Raising a lower bound a few operators at a time: the out-of-plane π electrons of the molecule N#CN=O with its N1–C bond stretched to 2.00 Å

The molecule CN₂O (SMILES N#CN=O, with its heavy atoms numbered from the left), with its N1–C bond stretched from 1.16 to 2.00 Å. Bond lengths in Å: C–N3 1.31; N3–O 1.20. We keep 4 electrons in 4 atom-centred combinations of RHF/6-31G orbitals, and freeze the other 24. They are 1 = p(N1), 2 = p(C), 3 = p(N3), 4 = p(O).

Let a_p and b_p remove an up and a down electron from orbital p, and E_pq = a_p†a_q + b_p†b_q. Then H = Σ h_pq E_pq + ½ Σ (pq|rs) (E_pq E_rs − δ_qr E_ps) is defined by these rounded integrals, with h_pq = h_qp and (pq|rs) = (qp|rs) = (rs|pq). Any others are set to zero. That can drop small repulsion integrals. With that and the rounding, this H is only a model of the active space. Energies are in millihartree.
h11 = −770, h22 = −1325, h33 = −1652, h44 = −1645, h12 = −37, h13 = 9, h14 = 1, h23 = −133, h24 = 2, h34 = −152
(11|11) = 725, (11|22) = 250, (11|33) = 158, (11|44) = 122, (22|22) = 601, (22|33) = 342, (22|44) = 218, (33|33) = 772, (33|44) = 380, (44|44) = 805
(23|23) = 4, (34|34) = 4
(11|12) = −12, (11|14) = 5, (11|23) = −3, (22|12) = −7, (22|23) = −5, (22|24) = 7, (22|34) = −4, (33|12) = −4, (33|23) = −14, (33|24) = 3, (33|34) = −11, (44|14) = 2, (44|23) = −5, (44|24) = 6, (44|34) = −10

E₀ is the lowest energy of this finite-basis H for N↑ = 2 up and N↓ = 2 down electrons. Write u_p = a_p†a_p and d_p = b_p†b_p for the occupations. ⟨H⟩ is linear in the moments, the expectation values of normal-ordered products, which make up the reduced density matrices (RDMs). As H is real, we can take the state to be real, so that a product and its adjoint have the same moment. We also average every state over exchanging up and down, so that ⟨d1⟩ = ⟨u1⟩ and so on. Minimizing ⟨H⟩ over all values of the moments that meet a chosen set of necessary conditions is a semidefinite program, and gives a lower bound (the variational 2-RDM method, or bootstrap).

The N-representability conditions that we impose are:
- Sum rules: ⟨(N↑ − 2)X⟩ = ⟨(N↓ − 2)X⟩ = 0, where X is 1, a_p†a_q or b_p†b_q.
- Box bounds: a product of occupations has a moment between 0 and 1, and any other moment is within ±0.5.
- ⟨A†A⟩ ≥ 0 for each single operator A that is a product of one or two creators or annihilators.
- The square O†O has ⟨O†O⟩ ≥ 0 for every real combination O of the operators in a chosen basis, so that their moment matrix ⟨A†B⟩ is positive semidefinite. It has a block for each way of changing N↑ and N↓, up to exchanging them: a†a (with b†b and 1), a†b, aa, ba, a†a†, a†b†, a and a†. Complete blocks give the P (pair), Q (hole pair) and G (particle–hole) conditions.

This H is small enough to diagonalize, so we do that first. To make a trial state, we take the main kets of the exact lowest state, and optimize and round their amplitudes. This trial state, which we don't normalize, gives an upper bound. In its kets, pq creates the singlet pair a_p†b_q† + a_q†b_p†, and pp creates a_p†b_p†.
ψ = 50|22 44⟩ + 50|23 44⟩ + 45|22 34⟩ − 38|24 33⟩ + 21|33 44⟩ − 19|14 33⟩ + 18|12 34⟩ + 18|12 44⟩ + 16|22 33⟩ + 14|13 44⟩ − 12|14 23⟩ + 10|12 33⟩ − 7|14 22⟩ + 2|11 34⟩ − 2|13 22⟩
Its energy is U ≈ −4298.750, and its correlation energy, counted from the determinant of its most occupied natural orbitals, is 45. The orbitals hold 0.24, 1.27, 1.06 and 1.43 electrons. By the gap we mean U minus the lower bound, and by a gain or loss a rise or fall of the lower bound. We also solve with complete blocks beforehand, and use that bound and E₀ to judge our progress and decide when to stop.

We start with the operators that act only within orbitals {1, 2} or {3, 4}:
Complete blocks: a, a†
Block a†a: 1, u1, a1†a2, a2†a1, u2, u3, a3†a4, a4†a3, u4, d1, b1†b2, b2†b1, d2, d3, b3†b4, b4†b3, d4
Block a†b: a1†b1, a1†b2, a2†b1, a2†b2, a3†b3, a3†b4, a4†b3, a4†b4
Block aa: a2a1, a4a3
Block ba: b1a1, b2a1, b1a2, b2a2, b3a3, b4a3, b3a4, b4a4
Block a†a†: a1†a2†, a3†a4†
Block a†b†: a1†b1†, a1†b2†, a2†b1†, a2†b2†, a3†b3†, a3†b4†, a4†b3†, a4†b4†
The bound is then −4458.8.

At each step we look for single operators or small groups that would rule out the current minimizer, and shortlist them, mainly by cheap estimates that use ψ. We try each candidate by solving again, and keep the one that raises the bound most per operator. Those that we show or work through are picked afterwards: the winner, and a sample that favours large gains and violations. Choices are made before rounding, and ties or very near ties are broken arbitrarily. Gains, losses and computed bounds follow from the rounded gaps, so a very small gain or loss shows as zero. Moments, matrix entries, weights and other diagnostics are each rounded from unrounded values, so they can disagree in the last digits, or show as zero when small. Numbers are computed in floating point unless they are called proved. Proved bounds are rounded outwards, and the windows between them come from the printed numbers, as do percentages. By the minimizer we mean the optimal moments, taken near their analytic centre if they aren't unique.

Step 1. The gap is 160.0. We try 50 candidates, and show 13.
(a) The minimizer has ⟨d1a2†a3⟩ = −0.5 (0.05 in ψ; coefficient −12 in ⟨H⟩, counting every term with this moment), ⟨u3a2†a4⟩ = −0.5 (−0.21 in ψ; coefficient 12 in ⟨H⟩), ⟨u1⟩ = 0.29, ⟨u3⟩ = 0.53, ⟨u2u3⟩ = 0.29, ⟨u3u4⟩ = 0.17 and ⟨d1a3†a4⟩ = 0.04. For O = b2†b3 + 0.7 u1 − 0.7 b4†b3,
⟨O†O⟩ = [⟨u3⟩ − ⟨u2u3⟩] + 0.49⟨u1⟩ + 0.49[⟨u3⟩ − ⟨u3u4⟩] + 1.4⟨d1a2†a3⟩ + 1.4⟨u3a2†a4⟩ − 0.98⟨d1a3†a4⟩ = 0.24 + 0.14 + 0.18 − 0.70 − 0.70 − 0.04 = −0.88, against 0.26 in ψ.
Adding b2†b3 gains 14.9.
(b) The minimizer has ⟨u2⟩ = 0.55, ⟨u4⟩ = 0.63 and ⟨a2†a4⟩ = −0.11. For O = a3†a4† − 0.8 a2†a3†,
⟨O†O⟩ = [1 − ⟨u3⟩ − ⟨u4⟩ + ⟨u3u4⟩] + 0.64[1 − ⟨u2⟩ − ⟨u3⟩ + ⟨u2u3⟩] − 1.6[⟨a2†a4⟩ − ⟨u3a2†a4⟩] = 0.01 + 0.13 − 0.62 = −0.48, against 0.011 in ψ.
Adding a2†a3† gains 4.6.
(c) The minimizer has ⟨d1a1†a4⟩ = −0.5 (0.00 in ψ; coefficient 20 in ⟨H⟩), ⟨u1d1⟩ = 0.00 and ⟨u1d4⟩ = 0.08. For O = b1a1 + 0.9 b4a1,
⟨O†O⟩ = ⟨u1d1⟩ + 0.81⟨u1d4⟩ + 1.8⟨d1a1†a4⟩ = 0.00 + 0.06 − 0.90 = −0.84, against 0.078 in ψ.
Adding b4a1 gains 18.8.
Gains from other candidates: a2†a3, b2†b4 and b4†b2 → 80.3; a2†a4 → 19.1; a2†a4, a4†a2 and b2†b3 → 80.3; a3†a2 → 24.1; b2†b4 → 19.1; b3†b2 → 24.1; a1†b4 → 9.0; a2†b4 → 8.9; a4†b1 → 13.3; a4a2 → 2.3.
We keep a2†a3, b2†b4 and b4†b2.

The dual solution is a certificate: it writes ⟨H⟩ as the bound plus nonnegative terms, such as weighted squares. A term's slack is its value in ψ, so the slacks add up to the gap and show where the bound, or ψ, falls short. In a tight certificate, an operator's square can therefore have a large weight only if the operator nearly annihilates ψ. A certificate's split into squares isn't unique, so squares that we quote in different places can come from different splits. If a square averages to −v at the minimizer, forcing it up to zero should raise the bound by about kv²/2, where k is its stiffness. A new operator often gains more than that, since it allows other squares too. One extra solve gives the stiffness of every square: 1/k = gᵀ(∇²Φ)⁻¹g, where g is the gradient of that average with respect to the independent moments, and Φ = −μ Σ log det is the interior-point solver's barrier, summed over the blocks and scalar inequalities, at the central path's point with μ = gap/200. These estimates can be a poor guide, so we leave them out at steps where box bounds account for much of the gap.

Step 2. The gap is 79.7. We try 48 candidates, and show 9.
Slack in each block or other part of the certificate, leaving out any that rounds to zero: box bounds 13, a†a 49, a†b 2, ba 3, a†b† 10, a 3.
Terms with most slack, taking at most one from each block: the square of b4†b2 + 0.98 u4 − 0.96 b3†b4 − 0.9 + … with weight 91 has 25; 20(0.5 + ⟨d1a1†a4⟩) has 10; the square of a3†b3† + 0.41 a3†b4† + 0.41 a4†b3† + 0.33 a4†b4† + … with weight 223 has 9.
(a) The minimizer has ⟨a2†b3†b2a3⟩ = −0.25 (0.16 in ψ; coefficient 8 in ⟨H⟩), ⟨d2a2†a3⟩ = 0.06 (0.23 in ψ; coefficient −20 in ⟨H⟩), ⟨d3a2†a3⟩ = 0.34 (0.18 in ψ; coefficient −56 in ⟨H⟩), ⟨u2⟩ = 0.53, ⟨u3⟩ = 0.53, ⟨u2d2⟩ = 0.12, ⟨u2d3⟩ = 0.38, ⟨u3d3⟩ = 0.14 and ⟨a2†a3⟩ = 0.38. For O = a2†b3 − 0.7 a2†b2 + 0.7 a3†b3,
⟨O†O⟩ = [⟨u3⟩ − ⟨u2d3⟩] + 0.49[⟨u2⟩ − ⟨u2d2⟩] + 0.49[⟨u3⟩ − ⟨u3d3⟩] − 1.4[⟨a2†a3⟩ − ⟨d2a2†a3⟩] − 1.4⟨d3a2†a3⟩ + 0.98⟨a2†b3†b2a3⟩ = 0.15 + 0.20 + 0.19 − 0.45 − 0.48 − 0.25 = −0.64, against 0.21 in ψ.
Adding a2†b3 would give the enlarged matrix the lowest eigenvalue −0.35, whose eigenvector's square has stiffness 86, which suggests a gain of 5.3. It gains 12.6.
(b) The minimizer has ⟨u2u3⟩ = 0.13. For O = a3†a2 − 0.8 d3 + 0.6 u2 − 0.6 u3,
⟨O†O⟩ = [⟨u2⟩ − ⟨u2u3⟩] + ⟨u3⟩ + 0.36⟨u2⟩ − 1.6⟨d3a2†a3⟩ − 1.2⟨a2†a3⟩ − 0.96⟨u2d3⟩ + 0.96⟨u3d3⟩ − 0.72⟨u2u3⟩ = 1.12 (diagonal) − 1.32 (cross terms) = −0.20, against 0.21 in ψ.
Adding a3†a2 would give eigenvalue −0.20 and stiffness 1200, so we expect 24. It gains 42.0.
Gains from other candidates: a4†a1 → 11.4; b3†b2 → 29.5; b4†b1 → 14.8; a4†b2 → 0.6; b1a4 → 12.1; b2a4 → 0.4; a3†b2† → 12.9.
We keep a3†a2, which moves an electron from p(C) to p(N3).

Step 3. The gap is 37.7. We try 43 candidates, and show 9.
Terms with most slack: the square of u3 + 0.8 u4 − 0.52 a3†a2 − 1.18 + … with weight 462 has 10; 20(0.5 + ⟨d1a1†a4⟩) has 10; the square of a2†b2† + 0.9 a3†b3† + 0.82 a4†b4† + 0.44 a3†b4† + … with weight 37 has 4.1.
(a) The minimizer has ⟨d1a1†a4⟩ = −0.5 (0.00 in ψ; coefficient 20 in ⟨H⟩), ⟨d3a1†a4⟩ = 0.31 (−0.07 in ψ; coefficient 0 in ⟨H⟩), ⟨d4a1†a4⟩ = −0.5 (−0.14 in ψ; coefficient 8 in ⟨H⟩), ⟨u1⟩ = 0.16, ⟨u3⟩ = 0.54, ⟨u4⟩ = 0.70, ⟨u1u3⟩ = 0.10, ⟨u1u4⟩ = 0.05 and ⟨u3u4⟩ = 0.25. For O = u1 + b1†b4 − 0.6 u3 + 0.6 u4,
⟨O†O⟩ = ⟨u1⟩ + [⟨u4⟩ − ⟨u1u4⟩] + 0.36⟨u3⟩ + 0.36⟨u4⟩ + 2⟨d1a1†a4⟩ − 1.2⟨u1u3⟩ + 1.2⟨u1u4⟩ − 1.2⟨d3a1†a4⟩ + 1.2⟨d4a1†a4⟩ − 0.72⟨u3u4⟩ = 1.26 (diagonal) − 2.21 (cross terms) = −0.95, against 0.94 in ψ.
Adding b1†b4 gains 12.2.
(b) The minimizer has ⟨u1d4⟩ = 0.13, ⟨u3d4⟩ = 0.41, ⟨u4d4⟩ = 0.41, ⟨d4a1†a3⟩ = 0.03 and ⟨d4a3†a4⟩ = 0.27. For O = a4†b4 − 0.6 a1†b4 + 0.5 a3†b4,
⟨O†O⟩ = [⟨u4⟩ − ⟨u4d4⟩] + 0.36[⟨u4⟩ − ⟨u1d4⟩] + 0.25[⟨u4⟩ − ⟨u3d4⟩] + 1.2⟨d4a1†a4⟩ − ⟨d4a3†a4⟩ + 0.6⟨d4a1†a3⟩ = 0.29 + 0.21 + 0.07 − 0.60 − 0.27 + 0.02 = −0.28, against 0.14 in ψ.
Adding a1†b4 gains 5.9.
Gains from other candidates: a2†a4 → 1.6; a4†a1 → 11.9; b4†b1 → 12.1; a4†b1 → 11.7; b4a1 → 12.1; b1a4 → 12.1; a1†b4† → 2.0.
We keep b1†b4, which moves an electron from p(O) to p(N1).

Step 4. The gap is 25.49. We try 48 candidates, and show 8.
Terms with most slack: the square of u3 + 0.82 u4 − 0.54 a3†a2 − 1.28 + … with weight 428 has 11; the square of a3†b3† + 0.92 a2†b2† + 0.65 a4†b4† + 0.52 a3†b4† + … with weight 40 has 3.2.
(a) The minimizer has ⟨d2a1†a4⟩ = −0.048 (−0.12 in ψ; coefficient 0 in ⟨H⟩), ⟨a1†a4⟩ = −0.198 (−0.168 in ψ; coefficient 4 in ⟨H⟩), ⟨u1⟩ = 0.158, ⟨u4⟩ = 0.70, ⟨u1d2⟩ = 0.104 and ⟨u2d4⟩ = 0.44. For O = a2†b1 + 0.5 a2†b4,
⟨O†O⟩ = [⟨u1⟩ − ⟨u1d2⟩] + 0.25[⟨u4⟩ − ⟨u2d4⟩] + [⟨a1†a4⟩ − ⟨d2a1†a4⟩] = 0.054 + 0.065 − 0.150 = −0.031, against 0.046 in ψ.
Adding a2†b4 would give eigenvalue −0.15 and stiffness 96, so we expect 1.1. It gains 1.20.
(b) The minimizer has ⟨a1†b2†b1a4⟩ = −0.21 (−0.04 in ψ; coefficient 0 in ⟨H⟩), ⟨u1u2⟩ = 0.02 and ⟨u1u4⟩ = 0.04. For O = a4†a1 + 0.9 b2†b1,
⟨O†O⟩ = [⟨u1⟩ − ⟨u1u4⟩] + 0.81[⟨u1⟩ − ⟨u1u2⟩] + 1.8⟨a1†b2†b1a4⟩ = 0.118 + 0.112 − 0.378 = −0.148, against 0.10 in ψ.
Adding a4†a1 would give eigenvalue −0.18 and stiffness 61, so we expect 1.0. It gains 1.12.
(c) The minimizer has ⟨a2†b4†b2a4⟩ = 0.097 (0.05 in ψ; coefficient 0 in ⟨H⟩), ⟨u2⟩ = 0.604 (0.634 in ψ), ⟨u4a2†a3⟩ = 0.293 (0.309 in ψ; coefficient −20 in ⟨H⟩), ⟨u3⟩ = 0.541, ⟨u2u4⟩ = 0.400, ⟨u3u4⟩ = 0.255, ⟨a2†a3⟩ = 0.321, ⟨a2†b4†b3a4⟩ = −0.107 and ⟨a3†b4†b3a4⟩ = 0.164. For O = a4†a2 − b4†b2 − 0.9 a4†a3 + 0.9 b4†b3,
⟨O†O⟩ = 2[⟨u2⟩ − ⟨u2u4⟩] + 1.62[⟨u3⟩ − ⟨u3u4⟩] − 2⟨a2†b4†b2a4⟩ − 3.6[⟨a2†a3⟩ − ⟨u4a2†a3⟩] + 3.6⟨a2†b4†b3a4⟩ − 1.62⟨a3†b4†b3a4⟩ = 0.408 + 0.463 − 0.194 − 0.101 − 0.385 − 0.266 = −0.075, against 0.10 in ψ.
Adding a4†a2 would give eigenvalue −0.064 and stiffness 280, so we expect 0.57. It gains 2.40.
Gains from other candidates: b3†b2 → 2.39; b2a3 → 2.19; b1a4 → 1.00; a2†b3† → 2.13; a3†b2† → 2.13.
We keep a4†a2, which moves an electron from p(C) to p(O). The operator a4†a2 + 0.8 a3†a2 puts an electron into the bonding combination of p(O) and p(N3), φ4 + 0.8φ3 (where φ_p is orbital p), which already holds 0.96 up electrons. So its square averages to only 0.049 in ψ, against 0.22 for a4†a2 alone. The new certificate has a4†a2 in the square of a4†a2 + 0.75 a3†a2 − 0.52 b2†b4 − 0.52 + …, with weight 57.

Step 5. The gap is 23.09. We try 48 candidates.
The off-diagonal moments that lower the minimizer's energy most, relative to ψ, are ⟨d1a1†a4⟩ = −0.07 (0.00 in ψ; coefficient 20 in ⟨H⟩), ⟨a2†b3†b2a3⟩ = 0.01 (0.16 in ψ; coefficient 8 in ⟨H⟩) and ⟨a1†a2⟩ = 0.244 (0.238 in ψ; coefficient −148 in ⟨H⟩).
As a check, we then solve for each operator not yet in block a†a, with these gains: a1†a3 → 0.11; a1†a4 → 0.45; a2†a4 → 2.25; a3†a1 → 0.69; a4†a1 → 0.93; b1†b3 → 0.30; b2†b3 → 2.09; b3†b1 → 0.43; b3†b2 → 1.38; b4†b1 → 1.21.
And for each not yet in block a†b: a1†b3 → 0.00; a1†b4 → 0.00; a2†b3 → 0.80; a2†b4 → 0.94; a3†b1 → 0.05; a3†b2 → 0.92; a4†b1 → 0.21; a4†b2 → 0.03.
And for each not yet in block aa: a3a1 → 0.00; a4a1 → 0.00; a3a2 → 0.06; a4a2 → 0.00.
And for each not yet in block ba: b3a1 → 0.00; b4a1 → 0.44; b3a2 → 1.60; b4a2 → 0.84; b1a3 → 0.00; b2a3 → 1.60; b1a4 → 0.44; b2a4 → 0.84.
And for each not yet in block a†a†: a1†a3† → 0.00; a1†a4† → 0.06; a2†a3† → 0.00; a2†a4† → 0.00.
And for each not yet in block a†b†: a1†b3† → 0.00; a1†b4† → 0.18; a2†b3† → 2.22; a2†b4† → 1.26; a3†b1† → 0.00; a3†b2† → 2.22; a4†b1† → 0.18; a4†b2† → 1.26.
The best of these is also the best of our candidates. We keep a2†a4, which moves an electron from p(O) to p(C). The new certificate has a2†a4 in the square of u2 − 0.64 u4 − 0.63 d4 + 0.51 a2†a4 + …, with weight 125.

Step 6. The gap is 20.84. We try 47 candidates, and show 12.
(a) The minimizer has ⟨a2†b2†b3a3⟩ = 0.02 (0.07 in ψ; coefficient 8 in ⟨H⟩) and ⟨u2d2⟩ = 0.28 (0.35 in ψ). For A = a2†b2†, B = a2†b3†, C = a3†b3† and D = a2†b1†,
⟨A†A⟩ = 1 − 2⟨u2⟩ + ⟨u2d2⟩ = 0.068
⟨A†B⟩ = −⟨a2†a3⟩ + ⟨d2a2†a3⟩ = −0.106, ⟨B†B⟩ = 1 − ⟨u2⟩ − ⟨u3⟩ + ⟨u2d3⟩ = 0.243
⟨A†C⟩ = ⟨a2†b2†b3a3⟩ = 0.015, ⟨B†C⟩ = −⟨a2†a3⟩ + ⟨d3a2†a3⟩ = −0.147, ⟨C†C⟩ = 1 − 2⟨u3⟩ + ⟨u3d3⟩ = 0.117
⟨A†D⟩ = −⟨a1†a2⟩ + ⟨d2a1†a2⟩ = −0.092, ⟨B†D⟩ = −⟨a1†a3⟩ + ⟨d2a1†a3⟩ = −0.012, ⟨C†D⟩ = ⟨a1†b2†b3a3⟩ = 0.01, ⟨D†D⟩ = 1 − ⟨u1⟩ − ⟨u2⟩ + ⟨u1d2⟩ = 0.34
So O = A + 0.8B + 0.7C + 0.3D has ⟨O†O⟩ = −0.059, against 0.031 in ψ.
Adding a2†b3† would give eigenvalue −0.033 and stiffness 27, so we expect 0.01. It gains 2.61.
(b) The minimizer has ⟨u1a2†a4⟩ = 0.032 (0.017 in ψ; coefficient 0 in ⟨H⟩), ⟨a1†a2†a4a3⟩ = 0 (0.034 in ψ; coefficient 0 in ⟨H⟩), ⟨u1u2⟩ = 0.015, ⟨u1u4⟩ = 0.037, ⟨u3u4⟩ = 0.25 and ⟨u4a1†a3⟩ = 0.092. For O = a4a1 − 0.9 a2a1 − 0.3 a4a3,
⟨O†O⟩ = ⟨u1u4⟩ + 0.81⟨u1u2⟩ + 0.09⟨u3u4⟩ − 1.8⟨u1a2†a4⟩ − 0.6⟨u4a1†a3⟩ + 0.54⟨a1†a2†a4a3⟩ = 0.037 + 0.012 + 0.023 − 0.058 − 0.055 + 0.000 = −0.041, against 0.0044 in ψ.
Adding a4a1 would give eigenvalue −0.022 and stiffness 840, so we expect 0.20. It gains 0.94.
Gains from other candidates: a4†a1 → 1.73; b3†b2 → 1.16; b4†b1 → 2.13; a1†b4 → 0.00; a2†b4 → 1.25; a3a2 → 0.18; b2a3 → 0.74; a1†a3† → 0.00; a2†a3† → 0.94; a3†b2† → 2.61.
We keep a2†b3†, which puts a pair into p(C) and p(N3).

Step 7. The gap is 18.23. We try 46 candidates, and show 7.
Terms with most slack: the square of a3†a2 − 0.93 u3 − 0.92 u4 + 1.47 + … with weight 185 has 8.2.
(a) The minimizer has ⟨u2d2⟩ = 0.29 (0.35 in ψ) and ⟨a2†b3†b2a3⟩ = 0.05 (0.16 in ψ; coefficient 8 in ⟨H⟩). For A = a2†b2†, B = a2†b3† and C = a3†b2†,
⟨A†A⟩ = 1 − 2⟨u2⟩ + ⟨u2d2⟩ = 0.072
⟨A†B⟩ = −⟨a2†a3⟩ + ⟨d2a2†a3⟩ = −0.110, ⟨B†B⟩ = 1 − ⟨u2⟩ − ⟨u3⟩ + ⟨u2d3⟩ = 0.23
⟨A†C⟩ = −⟨a2†a3⟩ + ⟨d2a2†a3⟩ = −0.110, ⟨B†C⟩ = ⟨a2†b3†b2a3⟩ = 0.047, ⟨C†C⟩ = 1 − ⟨u2⟩ − ⟨u3⟩ + ⟨u2d3⟩ = 0.23
So O = A + 0.4B + 0.4C has ⟨O†O⟩ = −0.015, against 0.027 in ψ.
Adding a3†b2† would give eigenvalue −0.077 and stiffness 350, so we expect 1.0. It gains 1.16.
(b) The minimizer has ⟨a1†b4†b3a4⟩ = 0.07 (−0.07 in ψ; coefficient 0 in ⟨H⟩) and ⟨d4a1†a4⟩ = −0.23 (−0.14 in ψ; coefficient 8 in ⟨H⟩). For A = b4†b1, B = a4†a3, C = u4 and D = b4†b2,
⟨A†A⟩ = ⟨u1⟩ − ⟨u1u4⟩ = 0.12
⟨A†B⟩ = ⟨a1†b4†b3a4⟩ = 0.07, ⟨B†B⟩ = ⟨u3⟩ − ⟨u3u4⟩ = 0.29
⟨A†C⟩ = ⟨d4a1†a4⟩ = −0.23, ⟨B†C⟩ = ⟨a3†a4⟩ = 0.32, ⟨C†C⟩ = ⟨u4⟩ = 0.69
⟨A†D⟩ = ⟨a1†a2⟩ − ⟨u4a1†a2⟩ = 0.13, ⟨B†D⟩ = ⟨a2†b4†b3a4⟩ = −0.10, ⟨C†D⟩ = ⟨d4a2†a4⟩ = −0.13, ⟨D†D⟩ = ⟨u2⟩ − ⟨u2u4⟩ = 0.21
So O = A − 0.7B + 0.5C − 0.4D has ⟨O†O⟩ = −0.19, against 0.075 in ψ.
Adding b4†b1 would give eigenvalue −0.17 and stiffness 71, so we expect 1.0. It gains 2.22.
Gains from other candidates: a4†a1 → 1.62; b1†b3 → 0.07; a2†b3 → 1.88; b3a1 → 0.00; b2a3 → 1.36.
We keep b4†b1, which moves an electron from p(N1) to p(O).

Step 8. The gap is 16.01. We try 44 candidates, and show 7.
(a) The minimizer has ⟨u2d2⟩ = 0.29 (0.35 in ψ) and ⟨a2†b3†b2a3⟩ = 0.07 (0.16 in ψ; coefficient 8 in ⟨H⟩). For A = a2†b2†, B = a2†b3† and C = a3†b2†,
⟨A†A⟩ = 1 − 2⟨u2⟩ + ⟨u2d2⟩ = 0.074
⟨A†B⟩ = −⟨a2†a3⟩ + ⟨d2a2†a3⟩ = −0.111, ⟨B†B⟩ = 1 − ⟨u2⟩ − ⟨u3⟩ + ⟨u2d3⟩ = 0.228
⟨A†C⟩ = −⟨a2†a3⟩ + ⟨d2a2†a3⟩ = −0.111, ⟨B†C⟩ = ⟨a2†b3†b2a3⟩ = 0.066, ⟨C†C⟩ = 1 − ⟨u2⟩ − ⟨u3⟩ + ⟨u2d3⟩ = 0.228
So O = A + 0.4B + 0.4C has ⟨O†O⟩ = −0.010, against 0.027 in ψ.
Adding a3†b2† would give eigenvalue −0.066 and stiffness 380, so we expect 0.83. It gains 0.85.
(b) The minimizer has ⟨d2a1†a3⟩ = 0.136 (0.06 in ψ; coefficient 0 in ⟨H⟩), ⟨u1d2⟩ = 0.110, ⟨u2d3⟩ = 0.374, ⟨u3d3⟩ = 0.209, ⟨u3d4⟩ = 0.41, ⟨d3a2†a3⟩ = 0.185, ⟨d3a2†a4⟩ = −0.053, ⟨d3a3†a4⟩ = 0.176, ⟨a1†b2†b3a3⟩ = −0.009 and ⟨a1†b2†b4a3⟩ = −0.013. For O = b3a3 + 0.8 b1a2 − 0.8 b3a2 − 0.5 b3a4,
⟨O†O⟩ = ⟨u3d3⟩ + 0.64⟨u1d2⟩ + 0.64⟨u2d3⟩ + 0.25⟨u3d4⟩ + 1.6⟨a1†b2†b3a3⟩ − 1.6⟨d3a2†a3⟩ − ⟨d3a3†a4⟩ − 1.28⟨d2a1†a3⟩ − 0.8⟨a1†b2†b4a3⟩ + 0.8⟨d3a2†a4⟩ = 0.621 (diagonal) − 0.692 (cross terms) = −0.071, against 0.050 in ψ.
Adding b3a2 would give eigenvalue −0.035 and stiffness 960, so we expect 0.59. It gains 1.74.
Gains from other candidates: a3†a1 → 0.82; b3†b2 → 0.83; a1†b4 → 0.00; a2†b4 → 0.52; b4a1 → 0.00.
We keep b3a2, which takes a pair from p(C) and p(N3). The new certificate has b3a2 in the square of b3a3 − 0.61 b3a4 − 0.48 b3a2 + 0.38 b4a4 + …, with weight 92.

Step 9. The gap is 14.27. We try 42 candidates, and show 8.
Off the diagonal, the energy is lowered most by ⟨a1†a2⟩ = 0.255 (0.238 in ψ; coefficient −148 in ⟨H⟩), ⟨a2†b3†b2a3⟩ = 0.08 (0.16 in ψ; coefficient 8 in ⟨H⟩) and ⟨a1†a3⟩ = 0.039 (0.056 in ψ; coefficient 36 in ⟨H⟩).
add | lowest eigenvector of the enlarged matrix | eigenvalue −v | eigenvector's square in ψ | k | kv²/2 | gain
a1†a4 | 0.5 a3†a2 + 0.4 u2 + 0.3 b4†b2 − 0.2 a1†a4 + … | −0.0075 | 0.012 | 930 | 0.03 | 0.01
a3†a1 | 0.7 a3†a1 + 0.3 b4†b3 − 0.3 d2 + 0.2 b3†b4 + … | −0.051 | 0.010 | 1.5 | <0.01 | 0.32
b3†b1 | 0.7 b3†b1 − 0.3 u2 + 0.3 b2†b4 + 0.3 a3†a4 + … | −0.050 | 0.0092 | 1.7 | <0.01 | 0.33
b3†b2 | 0.5 b3†b2 + 0.5 a3†a2 + 0.3 a4†a2 + 0.3 b4†b2 + … | −0.049 | 0.016 | 680 | 0.82 | 0.79
b2a3 | 0.6 b3a3 + 0.4 b2a2 − 0.4 b3a2 − 0.4 b2a3 + … | −0.039 | 0.0095 | 990 | 0.75 | 1.43
a1†a3† | 0.7 a3†a4† + 0.5 a1†a2† + 0.4 a1†a3† | −0.019 | 0.0048 | 120 | 0.02 | 0.00
a1†b3†, a1†b4†, a4†b1† | 0.6 a3†b3† + 0.4 a1†b3† + 0.4 a3†b4† + 0.4 a1†b4† + … | −0.046 | 0.0083 | 0.69 | <0.01 | 0.56
a3†b2† | 0.5 a2†b3† + 0.5 a3†b2† + 0.5 a2†b2† + 0.4 a3†b3† + … | −0.036 | 0.0089 | 540 | 0.35 | 0.71
We keep b2a3, which takes a pair from p(C) and p(N3).

Step 10. The gap is 12.84. We try 41 candidates, and show 9.
Slack by part: a†a 9.0, a†b 0.3, ba 1.9, a†b† 1.6.
Terms with most slack: the square of u4 − 0.75 u2 − 0.74 a3†a2 − 0.77 + … with weight 169 has 5.0; the square of b3a3 − 0.37 b4a3 − 0.37 b3a4 − 0.29 b3a2 + … with weight 134 has 1.7.
add | eigenvector | −v | in ψ | k | kv²/2 | gain
a1†a3 | 0.4 a1†a3 − 0.4 a4†a3 + 0.4 a4†a2 + 0.4 b4†b3 + … | −0.030 | 0.014 | 2.9 | <0.01 | 0.00
a3†a1 | 0.7 a3†a1 + 0.3 b4†b3 + 0.3 b3†b4 + 0.2 b2†b1 + … | −0.052 | 0.010 | 1.2 | <0.01 | 0.15
a4a1 | 0.7 a4a1 − 0.7 a2a1 − 0.3 a4a3 | −0.017 | 0.0037 | 570 | 0.08 | 0.12
b1a3 | 0.6 b1a3 + 0.6 b2a1 − 0.4 b2a3 − 0.2 b2a2 + … | −0.026 | 0.0090 | 0.91 | <0.01 | 0.00
b2a4 | 0.7 b1a1 + 0.4 b2a4 + 0.4 b2a1 + 0.3 b4a4 + … | −0.011 | 0.0047 | 1800 | 0.11 | 0.31
a1†a4† | 0.8 a3†a4† − 0.5 a1†a4† + 0.4 a1†a2† | −0.024 | 0.0050 | 200 | 0.06 | 0.01
a2†a3† | 0.7 a2†a3† − 0.7 a3†a4† − 0.3 a1†a2† | −0.017 | 0.0037 | 570 | 0.08 | 0.12
a2†b4† | 0.6 a2†b2† + 0.5 a4†b4† + 0.4 a2†b4† − 0.4 a3†b3† + … | −0.0072 | 0.0031 | 12000 | 0.31 | 0.64
a4†b2† | 0.5 a2†b2† + 0.5 a4†b4† − 0.4 a3†b3† + 0.4 a4†b2† + … | −0.0067 | 0.0035 | 13000 | 0.29 | 0.75
We keep a4†b2†, which puts a pair into p(C) and p(O). The operator a4†b2† + 0.9 a4†b3† puts an electron into the bonding combination of p(C) and p(N3), φ2 + 0.9φ3, which already holds 0.92 down electrons. So its square averages to only 0.038 in ψ, against 0.12 for a4†b2† alone. The new certificate has a4†b2† in the square of a3†b3† − 0.97 a4†b4† − 0.3 a2†b2† − 0.25 a4†b2† − 0.17 a4†b3† + …, with weight 173, and its cross terms with a4†b2† supply 26 of the coefficient 28 of ⟨d2a2†a4⟩ in ⟨H⟩.

Step 11. The gap is 12.09. We try 38 candidates, and show 10.
add | eigenvector | −v | in ψ | k | kv²/2 | gain
a3†a1 | 0.7 a3†a1 + 0.3 b4†b3 − 0.3 d2 + 0.3 b3†b4 + … | −0.051 | 0.010 | 1.1 | <0.01 | 0.29
b3†b1 | 0.7 b3†b1 + 0.3 a3†a4 − 0.3 u2 + 0.3 b2†b4 + … | −0.051 | 0.010 | 1.2 | <0.01 | 0.32
a2†b4 | 0.7 a3†b4 − 0.4 a2†b1 + 0.3 a2†b4 + 0.3 a4†b3 + … | −0.010 | 0.0049 | 2500 | 0.13 | 0.40
a4†b1 | 0.7 a4†b1 − 0.5 a3†b3 − 0.4 a2†b2 − 0.3 a4†b3 + … | −0.023 | 0.0027 | 0.94 | <0.01 | 0.02
b4a1 | 0.6 b3a3 + 0.5 b4a1 + 0.4 b4a4 − 0.3 b4a3 + … | −0.017 | 0.0044 | 1.3 | <0.01 | 0.02
b4a2 | 0.5 b1a2 + 0.4 b4a2 + 0.4 b4a4 + 0.4 b3a3 + … | −0.010 | 0.0060 | 4100 | 0.21 | 1.00
b1a3 | 0.6 b1a3 + 0.6 b2a1 − 0.4 b2a3 − 0.2 b1a2 + … | −0.030 | 0.0095 | 1.0 | <0.01 | 0.00
b2a4 | 0.5 b2a1 + 0.4 b2a4 + 0.4 b4a4 + 0.4 b3a3 + … | −0.010 | 0.0060 | 4100 | 0.21 | 1.00
a1†a4† | 0.7 a3†a4† − 0.5 a1†a4† + 0.4 a1†a2† | −0.027 | 0.0054 | 170 | 0.06 | 0.03
a2†a4† | 0.8 a3†a4† + 0.6 a2†a4† + 0.3 a1†a2† | −0.0062 | 0.0066 | 300 | 0.01 | 0.00
We keep b4a2, which takes a pair from p(C) and p(O).

Step 12. The gap is 11.09. We try 39 candidates, and show 4.
Gains from some candidates: a1†a4 → 0.04; b3†b1 → 0.08; a2†b3 → 0.33; a2†b4† → 0.25.
A larger group can help where its members can't. So when progress is slow, we may also add many of a block's operators at once, and repeatedly drop those that the certificate needs least. Of the groups along the way that are small enough for one step (never over 14) and keep over 15% of the gain that the pruning starts with, we take the one that gains most per operator. Blocks that are hardly violated or lack fewer than four operators are left out. A dash means that the operators added gain too little to be worth pruning, or that pruning left no such group.
block | lowest eigenvalue if complete | missing operators | gain from all | group left by pruning | its gain | per operator
a†a | −0.076 | 8 | 1.77 | a1†a3, a1†a4, b3†b1 | 1.30 | 0.43
a†b | −0.044 | 8 | 2.89 | a2†b3, a2†b4 | 1.13 | 0.57
aa | −0.032 | 4 | 0.53 | – | – | –
ba | −0.043 | 5 | 0.62 | – | – | –
a†a† | −0.032 | 4 | 0.53 | – | – | –
a†b† | −0.058 | 6 | 0.68 | – | – | –
We keep a2†b3 and a2†b4.

In tables, O combines the new operators, and perhaps some already in the basis, so that its square has a negative average at the minimizer.

Steps 13 to 16, showing only what we keep:
step | gap | add | O | ⟨O†O⟩ | in ψ | gain
13 | 9.96 | b4a1 | b4a1 + b3a3 − 0.8 b4a2 − 0.5 b2a3 − 0.3 b3a4 | −0.045 | 0.031 | 0.32
14 | 9.64 | a2†b4† | a3†b3† − 0.8 a4†b4† − 0.5 a2†b4† − 0.5 a4†b2† | −0.0039 | 0.00076 | 0.47
15 | 9.17 | a4†b2 | a4†b2 − 0.8 a4†b3 − 0.5 a2†b1 − 0.4 a1†b1 − 0.4 a2†b3 + 0.4 a2†b4 | −0.013 | 0.014 | 0.39
16 | 8.78 | a3†b2 | a4†b2 + 0.9 a3†b2 − 0.9 a4†b3 − 0.7 a3†b3 + 0.4 a3†b4 | −0.0093 | 0.0062 | 0.27

With 19 operators added, the bound is −4307.26 and the gap is 8.51. We stop here to keep the program small.

To judge what completing one block would gain, we can add up kv²/2 over the negative eigenvectors that it would have at the last minimizer:
block | lowest eigenvalue | Σ kv²/2 | gain
a†a | −0.053 | 0.04 | 1.27
a†b | −0.039 | <0.01 | 0.88
aa | −0.032 | 0.05 | 0.42
ba | −0.023 | 0.04 | 0.34
a†a† | −0.032 | 0.05 | 0.42
a†b† | −0.033 | 0.02 | 0.37
Completing every block, which gives all of P, Q and G, would leave a gap of 4.85. Adding the T1 and T2 conditions as well, ⟨O†O + OO†⟩ ≥ 0 for every cubic O, would leave 0.548.

To see which of the first 15 choices still matter, we take each out of the final basis in turn:
operators | gain when added | loss if removed now
a2†a3, b2†b4, b4†b2 | 80.3 | 6.84
a3†a2 | 42.0 | 4.07
b1†b4 | 12.2 | 1.15
a4†a2 | 2.40 | 1.68
a2†a4 | 2.25 | 1.21
a2†b3† | 2.61 | 1.97
b4†b1 | 2.22 | 1.45
b3a2 | 1.74 | 1.66
b2a3 | 1.43 | 0.44
a4†b2† | 0.75 | 0.63
b4a2 | 1.00 | 1.00
a2†b3, a2†b4 | 1.13 | 1.45
b4a1 | 0.32 | 0.52
a2†b4† | 0.47 | 0.66
a4†b2 | 0.39 | 0.63

The sum-of-squares certificate for the conditions that we chose, rounded to rational numbers and verified in exact arithmetic, proves E₀ ≥ −4307.27. These are some of its main squares:
weight | operator | slack
341 | a3†b3† + 0.48 a4†b3† − 0.21 a2†b4† + 0.2 a2†b3† + … | 0.4
130 | b3a3 − 0.59 b4a3 − 0.56 b3a2 + 0.53 b4a4 + … | 1.5
120 | d4 + 0.72 u4 − 0.66 u2 − 1.02 + … | 2.7
104 | a4†a2 − 0.7 b2†b4 + 0.59 a3†a2 − 0.44 b3†b4 + … | 1.4
54 | a2†b1 − 0.63 a3†b4 + 0.59 a2†b3 − 0.55 a2†b4 + … | 0.4
50 | b2a2 − 0.8 b2a1 − 0.36 b4a1 − 0.33 b2a3 + … | 0.4
The operator a3†b3† + 1.3 a4†b3† puts an electron into the bonding combination of p(N3) and p(O), φ3 + 1.3φ4, which already holds 0.96 up electrons. So its square averages to only 0.035 in ψ, against 0.16 for a3†b3† alone.
The operator a3†a2 + 1.3 a4†a2 puts an electron into the bonding combination of p(N3) and p(O), φ3 + 1.3φ4, which already holds 0.96 up electrons. So its square averages to only 0.076 in ψ, against 0.43 for a3†a2 alone.
To see why a2†b3 and a2†b4 go together, note that a2†b3|24 33⟩ = −a2†b4|23 44⟩. These kets have amplitudes −38 and 50 in ψ, so they cancel in a2†b3 − 0.76 a2†b4. Its square averages to 0.092 in ψ, against 0.16 for a2†b3 alone.

With the trial state, we have proved −4307.27 ≤ E₀ ≤ −4298.75, a window of 8.52, or 19% of ψ's correlation energy. Our earlier diagonalization gave E₀ ≈ −4299.30, so the lower bound is off by 7.97 and the upper by 0.55.